Ground-space overlaps and the gap of the q-deformed AKLT chain at q = 3/2

On an infinite chain with the spin-1 states |+⟩, |0⟩, |−⟩, Ω has amplitudes ⋯A(s₁)A(s₂)⋯, where
A(+) = [[0,13], [0,0]]
A(0) = [[4,0], [0,−9]]
A(−) = [[0,0], [−6,0]]
In H = Σhᵢ, each h projects 2 adjacent sites on the kernel of their density matrix in Ω. Bound the bulk gap Δ.

All bounds are rounded outwards (lower ones down, upper ones up). Percentages come from the printed bounds.

The entries of A(s₁)A(s₂) give the 2-site states that occur in Ω:
(1,1): −78|+−⟩ + 16|00⟩
(1,2): −117|+0⟩ + 52|0+⟩
(2,1): 54|0−⟩ − 24|−0⟩
(2,2): 81|00⟩ − 78|−+⟩
They span 4 of 9 dimensions. Products of length 2 span all 2×2 matrices and 3 sites have exactly 4 zero-energy states. So on any longer stretch those differ only by their end indices, and Ω is the infinite chain's only one.

Lower bounds. Let εₘ be the least nonzero level of m consecutive terms with open ends. Terms more than 1 apart commute, so their products are ≥ 0, and ‖h‖ ≤ 1. Squaring the block and adding its translates, as Knabe did, then gives Δ ≥ (mεₘ − 1)/(m − 1). Gosset and Mozgunov's weights j(m + 1 − j) on the terms give (28/27)(ε₆ − 3/28) at m = 6. A semidefinite program also finds a γ for which H² − γH splits into positive m-term pieces and positive distant products, so Δ ≥ γ.
m | largest matrix | εₘ ≥ | Knabe | Gosset–Mozgunov | unknowns in the program | γ | seconds
2 | 7 | 61/97 | 25/97 | 25/97 | 5 | 0.257 | 0.02
3 | 19 | 0.5634 | 0.3451 | 0.365 | 59 | 0.443 | 0.04
4 | 51 | 0.5311 | 0.3748 | 0.394 | 525 | 0.46581 | 0.2
5 | 141 | 0.5137 | 0.392 | 0.405 | 4407 | 0.466224 | 14
6 | 393 | 0.5023 | 0.402 | 0.409 | – | not run | 0.3

The transfer map E(X) = ΣA(s)XA(s)ᵀ is [[16,169], [36,81]] on X₁₁,X₂₂ and −36 on X₁₂ (likewise transposed). From (x + 36)³(x − 133) = 0 its top eigenvalue is λ = 133, with left eigenvector L = diag(4, 13) and right R = diag(13, 9). The next in modulus is −36, so the correlation length is 0.765.

Inner products of n-site ground states are entries of Eⁿ, here block by block:
E²: [[6340,16393], [3492,12645]]; 1296
They fix δ = ‖G_XY G_YZ − G_XYZ‖, where G projects on the zero-energy states of adjacent stretches X, Y, Z. Following Fannes, Nachtergaele and Werner, cover the chain by blocks XY of m terms, s = |X| = |Z| sites apart. Each is at least εₘ(1 − G), and those projectors add up to an operator with gap at least 1 − 2δ. Averaging over the s placements gives Δ ≥ (s/m)εₘ(1 − 2δ):
2+1+2 sites: δ ≤ 0.338, Δ ≥ (2/2)·61/97·0.324 ≥ 0.203
2+2+2 sites: δ ≤ 0.0851, Δ ≥ (2/3)·0.5634·0.8298 ≥ 0.311
3+2+3 sites: δ ≤ 0.0747, Δ ≥ (3/4)·0.5311·0.8506 ≥ 0.338
3+3+3 sites: δ ≤ 0.0203, Δ ≥ (3/5)·0.5137·0.9594 ≥ 0.295
4+3+4 sites: δ ≤ 0.0202, Δ ≥ (4/6)·0.5023·0.9596 ≥ 0.321
Nachtergaele's martingale method instead sorts an excitation by the leftmost site Z at which it leaves the ground space. If YZ has n sites and m terms, X is infinite and δ√n < 1, then Δ ≥ εₘ(1 − δ√n)²/m:
∞+2+1 sites: δ ≤ 0.0818, δ√3 ≤ 0.142, Δ ≥ 61/97·0.858²/2 ≥ 0.231
∞+3+1 sites: δ ≤ 0.0225, δ√4 ≤ 0.045, Δ ≥ 0.5634·0.955²/3 ≥ 0.171
∞+4+1 sites: δ ≤ 0.00605, δ√5 ≤ 0.014, Δ ≥ 0.5311·0.986²/4 ≥ 0.129
∞+5+1 sites: δ ≤ 0.00164, δ√6 ≤ 0.005, Δ ≥ 0.5137·0.995²/5 ≥ 0.101
∞+6+1 sites: δ ≤ 0.000444, δ√7 ≤ 0.002, Δ ≥ 0.5023·0.998²/6 ≥ 0.0833

One site has density matrix [[36,0,0], [0,61,0], [0,0,36]]/133. A single mode Σₓe^(ikx)(Oₓ − ⟨O⟩)Ω is orthogonal to Ω, so Δ is at most its energy f/S, where f and S are the Fourier sums over all x of ⟨O₀†HOₓ⟩ and of the connected Cₓ = ⟨O₀†Oₓ⟩. Cₓ and S come from unrounded values. Leaving out each O that repeats a bound:
O | ⟨O⟩ | C₀, C₁, C₂ | f | k | S | Δ ≤
Sᶻ | 0 | 72/133, −0.344, 0.0931 | 0.355 − 0.355 cos k | π | 144/97 | 0.479
|+⟩⟨+| | 36/133 | 0.197, −0.0733, 0.0198 | 0.1776 − 0.05438 cos k | π | 0.3983 | 0.583
|+⟩⟨0| | 0 | 61/133, −0.0733, 0.0198 | 0.4785 + 0.03266 cos k | π | 0.6596 | 0.676
|+⟩⟨−| | 0 | 36/133, 0, 0 | 0.487 − 0.0544 cos k | 0 | 36/133 | 1.60
|0⟩⟨+| | 0 | 36/133, −0.0733, 0.0198 | 0.3094 − 0.06910 cos k | π | 0.4716 | 0.803
|0⟩⟨0| | 61/133 | 0.248, 0.0509, −0.0138 | 0.355 + 0.138 cos k | π/2 | 0.274 | 1.30
Optimizing a plane wave of one tensor that replaces the A's on 1, 2, 3, 4, 5 sites (8, 24, 72, 216, 648 parameters, 2 s) gives Δ ≤ 0.479, 0.46639, 0.466289, 0.466284, 0.466284 at k = π.

So 0.466224 ≤ Δ ≤ 0.466284, a width of 0.013% of the upper bound. Overlapping blocks reach 72% of the upper bound, and the martingale method 50%.